Quantum bond vibrations in an acyclic C₁₃H₁₅⁻ skeleton

In a Su–Schrieffer–Heeger model without Coulomb terms, 14 π electrons in all, each of spin ½, move on 13 carbon atoms, bonded along 1–2–3–4–5–6–7–8–9, 2–13, 3–12, 5–10–11. The one-electron matrix h has −t on each of the 12 bonds, and each t is the coordinate of its own untruncated oscillator, with the potential (t − 1)²/κ and the quantum ω. In units of an unstrained bond's hopping, κ = 0.5 and ω = 0.2. Enclose the ground energy E, counted from the free oscillators' zero-point energy.

Bounds are rounded outwards (lower ones down, upper ones up), and both terms of a bond's energy are rounded so as to lower it. The tables' gaps come from the printed numbers.

At t = 1, det(x + h) = x(x − 1)(x + 1)(x³ + x² − 3x − 1)(x³ − x² − 3x + 1)(x⁴ − 4x² + 2). The occupied Hückel levels are −2.170, −1.848, −1.481, −1.000, −0.765, −0.311, 0, which before rounding give −15.151. A Lewis structure that doubles 2–13, 3–12, 4–5, 6–7, 8–9, 10–11, at t = 1.5, gives E ≤ −6·2.5 = −15.

At any geometry the electrons' energy is at least −tr|X| + μ, with X = h − μ, and tr|X| ≤ tr(A + XA⁻¹X)/2 for every matrix A > 0. That is quadratic in the t's, so H lies above a set of softened harmonic oscillators. For μ = 0 and a diagonal A, each atom adds −A/2. A bond gains −ct², with c the mean of 1/A on its two atoms, and its ground energy is −c/(1 − κc) + (ω/2)(√(1 − κc) − 1).
A = 1.9, as in McClelland's bound, gives E ≥ −13·0.95 − 12(0.7143 + 0.0142) = −21.092. Better, take A = 1.4 on the five atoms with one bond, 1.9 on the five atoms with two bonds and 2.3 on the three atoms with three bonds:
two bonds of type 1–2: c = 165/266, 1 − κc = 367/532, energy −0.8992 − 0.017
three bonds of type 1–3: c = 185/322, 1 − κc = 459/644, energy −0.8062 − 0.0156
two bonds of type 2–2: c = 10/19, 1 − κc = 14/19, energy −0.7143 − 0.0142
four bonds of type 2–3: c = 210/437, 1 − κc = 332/437, energy −0.6326 − 0.0129
one bond of type 3–3: c = 10/23, 1 − κc = 18/23, energy −0.5556 − 0.0116
So E ≥ −(5·1.4 + 5·1.9 + 3·2.3)/2 − 2·0.9162 − 3·0.8218 − 2·0.7285 − 4·0.6455 − 1·0.5672 = −20.604.

From above, relaxing the bonds to t = 1 + κp, with p the bond order, moves the levels to −2.78, −2.39, −1.98, −1.41, −1.13, −0.53, 0, at an elastic cost of 2.667. From the unrounded levels, that determinant gives E ≤ −17.774, and mixing in states with one phonon and one electron–hole pair gives E ≤ −17.827 (20 ms). The unrounded levels' HOMO–LUMO gap goes from 0.311 to 0.534. The tables give upper minus lower bound relative to the upper bound's gain over Hückel, here 2.676. The choice A = |X|, with μ at the Fermi level, makes the inequality exact at one geometry. At the relaxed one its diagonal is 1.03, 2.15, 2.07, 1.57, 2.00, 1.68, 1.68, 1.82, 1.32, 1.79, 1.35, 1.21, 1.03. The first two rows are worked above, and the last bound is a separate certificate with a full matrix A.
A | E ≥ | gap
a number | −21.092 | 122%
by number of bonds | −20.604 | 104%
|X| with every t ≈ 1.31 | no bound: the oscillators are unstable | undefined
|X| at the relaxed geometry | no bound: the oscillators are unstable | undefined
optimized (10 ms) | −18.109 | 11%

The optimized A leaves frequencies of 0.41, 0.62, 0.66, 0.68, 0.72, 0.75, 0.81, 0.82, 0.84, 0.86, 0.87, 0.88 times ω. Against the determinant it loses 0.335, 8.0% of that in the potential's minimum and 92.0% in zero-point energy, while the phonon admixture gains 0.053. Uncertified:
bonds | Hückel p | relaxed t | mean t in the lower bound
1–2, 2–13 | 0.66 | 1.34 | 1.33
2–3 | 0.34 | 1.15 | 1.15
3–4 | 0.48 | 1.21 | 1.23
3–12 | 0.80 | 1.42 | 1.41
4–5 | 0.70 | 1.38 | 1.35
5–6 | 0.47 | 1.21 | 1.22
5–10 | 0.43 | 1.19 | 1.19
6–7 | 0.78 | 1.42 | 1.39
7–8 | 0.49 | 1.21 | 1.22
8–9 | 0.87 | 1.45 | 1.44
10–11 | 0.90 | 1.46 | 1.45

one change | range of relaxed t | E ≥, relaxed A | E ≥, optimized A | E ≤ | gap
ω = 0.03 | as above | unstable | −17.830 | −17.782 | 1.8%
ω = 0.3 | as above | unstable | −18.259 | −17.850 | 15%
ω = 0.5 | as above | unstable | −18.540 | −17.892 | 24%
ω = 1 | as above | unstable | −19.181 | −17.975 | 43%
κ = 0.1 | 1.03 to 1.09 | −15.754 | −15.751 | −15.682 | 13%
κ = 0.2 | 1.07 to 1.18 | −16.353 | −16.344 | −16.215 | 12%
κ = 0.3 | 1.10 to 1.27 | −16.951 | −16.934 | −16.750 | 12%
κ = 1.2 | 1.31 to 2.14 | unstable | −22.225 | −21.673 | 8.5%
κ = 1.5 | 1.36 to 2.44 | unstable | −24.007 | −23.354 | 8.0%